Anticommuting sets for a compass model in a field on a square

Each site has a spin ½ with Pauli matrices X, Y, Z, and a string is a product of these. Enclose the lowest eigenvalue E₀ of
  (a) H = −2X₁X₂ − 2Z₁Z₄ − 2Z₂Z₃ − 2X₃X₄ − X₁ − X₂ − X₃ − X₄
  (b) H = −X₁X₂ − Z₁Z₄ − Z₂Z₃ − X₃X₄ − 2Y₁ − 2Y₂ − 2Y₃ − 2Y₄
  (c) H = −3Z₁Z₂ − 3X₁X₄ − 3X₂X₃ − 3Z₃Z₄ − Z₁ − Z₂ − Z₃ − Z₄

Bounds are rounded outwards (lower ones down, upper ones up). Percentages come from the rounded numbers as printed.

(a) Giving each term its own lowest eigenvalue, E₀ ≥ −12. These terms anticommute:
  X₁X₂ with Z₁Z₄, Z₂Z₃
  Z₁Z₄ with X₃X₄, X₁, X₄
  Z₂Z₃ with X₃X₄, X₂, X₃
A sum Σ aP of mutually anticommuting strings squares to Σ a², so it is at least −√(Σ a²). Splitting the terms into such groups,
  −2X₁X₂ − 2Z₂Z₃ ≥ −√(4 + 4) = −2√2
  −2X₃X₄ − 2Z₁Z₄ ≥ −√(4 + 4) = −2√2
  −X₁ − X₂ − X₃ − X₄ ≥ −4 (term by term)
and E₀ ≥ −4 − 4√2 ≥ −9.6569.

Putting a = ⟨P⟩ gives Σ⟨P⟩² ≤ 1 on any such set. These inequalities can be added with weights, even where the sets overlap. The weighted sets
  2 × {X₁X₂, Z₂Z₃}
  1 × {Z₂Z₃, X₂}
  1 × {Z₂Z₃, X₃}
  1 × {Z₁Z₄, X₁}
  1 × {Z₁Z₄, X₄}
  2 × {Z₁Z₄, X₃X₄}
add up to 2⟨X₁X₂⟩² + 4⟨Z₁Z₄⟩² + 4⟨Z₂Z₃⟩² + 2⟨X₃X₄⟩² + ⟨X₁⟩² + ⟨X₂⟩² + ⟨X₃⟩² + ⟨X₄⟩² ≤ 8. By Cauchy–Schwarz, with each squared coupling divided by its coefficient in that sum,
  ⟨H⟩² ≤ 8·(4/2 + 4/4 + 4/4 + 4/2 + 1 + 1 + 1 + 1) = 80,
so E₀ ≥ −4√5 ≥ −8.9443.

For an upper bound, take these blocks side by side (unnormalized, with Z = 1 on ↑):
  3|↑↑⟩ + 2|↑↓⟩ + 2|↓↑⟩ + 3|↓↓⟩ on sites 1 and 4, with ⟨X₁⟩ = ⟨X₄⟩ = 12/13, ⟨Z₁Z₄⟩ = 5/13
  3|↑↑⟩ + 2|↑↓⟩ + 2|↓↑⟩ + 3|↓↓⟩ on sites 2 and 3, with ⟨X₂⟩ = ⟨X₃⟩ = 12/13, ⟨Z₂Z₃⟩ = 5/13
A term's mean is the product of its parts' means in the blocks. This gives ⟨H⟩ = −2·(12/13)·(12/13) − 2·(5/13) − 2·(5/13) − 2·(12/13)·(12/13) − 12/13 − 12/13 − 12/13 − 12/13 = −1460/169 ≤ −8.6390.

Hence −8.9443 ≤ E₀ ≤ −8.6390, a gap of 3.5% of the trial energy's depth below the spectrum's mean (at 0). Numerically (uncertified) E₀ ≈ −8.6803, so the lower bound has 86% of the slack. In the numerical ground state the sets have Σ⟨P⟩² ≈ 0.91, 0.99, 0.99, 0.99, 0.99, 0.91. Equality in the bound would need, among other things, ⟨Z₁Z₄⟩ ≈ 0.45 and ⟨Z₂Z₃⟩ ≈ 0.45, where that state has 0.34 and 0.34.

(b) Term by term, E₀ ≥ −12. These terms anticommute:
  X₁X₂ with Z₁Z₄, Z₂Z₃, Y₁, Y₂
  Z₁Z₄ with X₃X₄, Y₁, Y₄
  Z₂Z₃ with X₃X₄, Y₂, Y₃
  X₃X₄ with Y₃, Y₄
Grouping the terms,
  −X₁X₂ − 2Y₂ − Z₂Z₃ ≥ −√(1 + 4 + 1) = −√6
  −X₃X₄ − Z₁Z₄ − 2Y₄ ≥ −√(1 + 1 + 4) = −√6
  −2Y₁ − 2Y₃ ≥ −4 (term by term)
and E₀ ≥ −4 − 2√6 ≥ −8.8990.

The weighted sets
  1 × {X₁X₂, Z₂Z₃, Y₂}
  1 × {Z₂Z₃, X₃X₄, Y₃}
  1 × {X₁X₂, Z₁Z₄, Y₁}
  1 × {Z₁Z₄, X₃X₄, Y₄}
add up to 2⟨X₁X₂⟩² + 2⟨Z₁Z₄⟩² + 2⟨Z₂Z₃⟩² + 2⟨X₃X₄⟩² + ⟨Y₁⟩² + ⟨Y₂⟩² + ⟨Y₃⟩² + ⟨Y₄⟩² ≤ 4. By Cauchy–Schwarz,
  ⟨H⟩² ≤ 4·(1/2 + 1/2 + 1/2 + 1/2 + 4 + 4 + 4 + 4) = 72,
so E₀ ≥ −6√2 ≥ −8.4853.

For an upper bound, start from the state with Y₁ = Y₂ = Y₃ = Y₄ = 1. With c = cos θ and s = sin θ, U = exp(iθG/2) has U†PU = cP + i·sPG if P anticommutes with G. Apply U in turn for
  G = X₂Z₃, c₁ = 24/25, s₁ = −7/25
  G = Z₁X₄, c₂ = 24/25, s₂ = −7/25
  G = X₁Z₂, c₃ = 40/41, s₃ = 9/41
  G = Z₃X₄, c₄ = 40/41, s₄ = 9/41
Only products of the fixed strings have nonzero means in the starting state, so ⟨X₁X₂⟩ = c₁s₃ = 216/1025, ⟨Z₁Z₄⟩ = −s₂c₃c₄ − s₁s₃s₄ = 7/25, ⟨Z₂Z₃⟩ = −s₁ = 7/25, ⟨X₃X₄⟩ = c₁s₄ = 216/1025, ⟨Y₁⟩ = c₂c₃ = 192/205, ⟨Y₂⟩ = c₁c₃ = 192/205, ⟨Y₃⟩ = c₁c₄ = 192/205, ⟨Y₄⟩ = c₂c₄ = 192/205. This gives ⟨H⟩ = −216/1025 − 7/25 − 7/25 − 216/1025 − 2·(192/205) − 2·(192/205) − 2·(192/205) − 2·(192/205) = −8686/1025 ≤ −8.4741.

Hence −8.4853 ≤ E₀ ≤ −8.4741, a gap of 0.13% of the trial energy's depth below the spectrum's mean (at 0). Numerically E₀ ≈ −8.48528, so the upper bound has all of the slack, but for rounding.

(c) Term by term, E₀ ≥ −16. These terms anticommute:
  Z₁Z₂ with X₁X₄, X₂X₃
  X₁X₄ with Z₃Z₄, Z₁, Z₄
  X₂X₃ with Z₃Z₄, Z₂, Z₃
Grouping the terms,
  −3Z₁Z₂ − 3X₂X₃ ≥ −√(9 + 9) = −3√2
  −3X₁X₄ − 3Z₃Z₄ ≥ −√(9 + 9) = −3√2
  −Z₁ − Z₂ − Z₃ − Z₄ ≥ −4 (term by term)
and E₀ ≥ −4 − 6√2 ≥ −12.4853.

The weighted sets
  3 × {Z₁Z₂, X₂X₃}
  1 × {X₂X₃, Z₂}
  1 × {X₂X₃, Z₃}
  1 × {X₁X₄, Z₁}
  1 × {X₁X₄, Z₄}
  3 × {X₁X₄, Z₃Z₄}
add up to 3⟨Z₁Z₂⟩² + 5⟨X₁X₄⟩² + 5⟨X₂X₃⟩² + 3⟨Z₃Z₄⟩² + ⟨Z₁⟩² + ⟨Z₂⟩² + ⟨Z₃⟩² + ⟨Z₄⟩² ≤ 10. By Cauchy–Schwarz,
  ⟨H⟩² ≤ 10·(9/3 + 9/5 + 9/5 + 9/3 + 1 + 1 + 1 + 1) = 136,
so E₀ ≥ −2√34 ≥ −11.6620.

For an upper bound, take these blocks side by side:
  5|↑↑⟩ + |↓↓⟩ on sites 1 and 4, with ⟨Z₁⟩ = ⟨Z₄⟩ = 12/13, ⟨X₁X₄⟩ = 5/13
  5|↑↑⟩ + |↓↓⟩ on sites 2 and 3, with ⟨Z₂⟩ = ⟨Z₃⟩ = 12/13, ⟨X₂X₃⟩ = 5/13
This gives ⟨H⟩ = −3·(12/13)·(12/13) − 3·(5/13) − 3·(5/13) − 3·(12/13)·(12/13) − 12/13 − 12/13 − 12/13 − 12/13 = −1878/169 ≤ −11.1124.

Hence −11.6620 ≤ E₀ ≤ −11.1124, a gap of 4.9% of the trial energy's depth below the spectrum's mean (at 0). Numerically E₀ ≈ −11.1825, so the lower bound has 87% of the slack. In the ground state the sets have Σ⟨P⟩² ≈ 0.90, 0.97, 0.97, 0.97, 0.97, 0.90. Equality in the bound would need, among other things, ⟨X₁X₄⟩ ≈ 0.51 and ⟨X₂X₃⟩ ≈ 0.51, where that state has 0.41 and 0.41.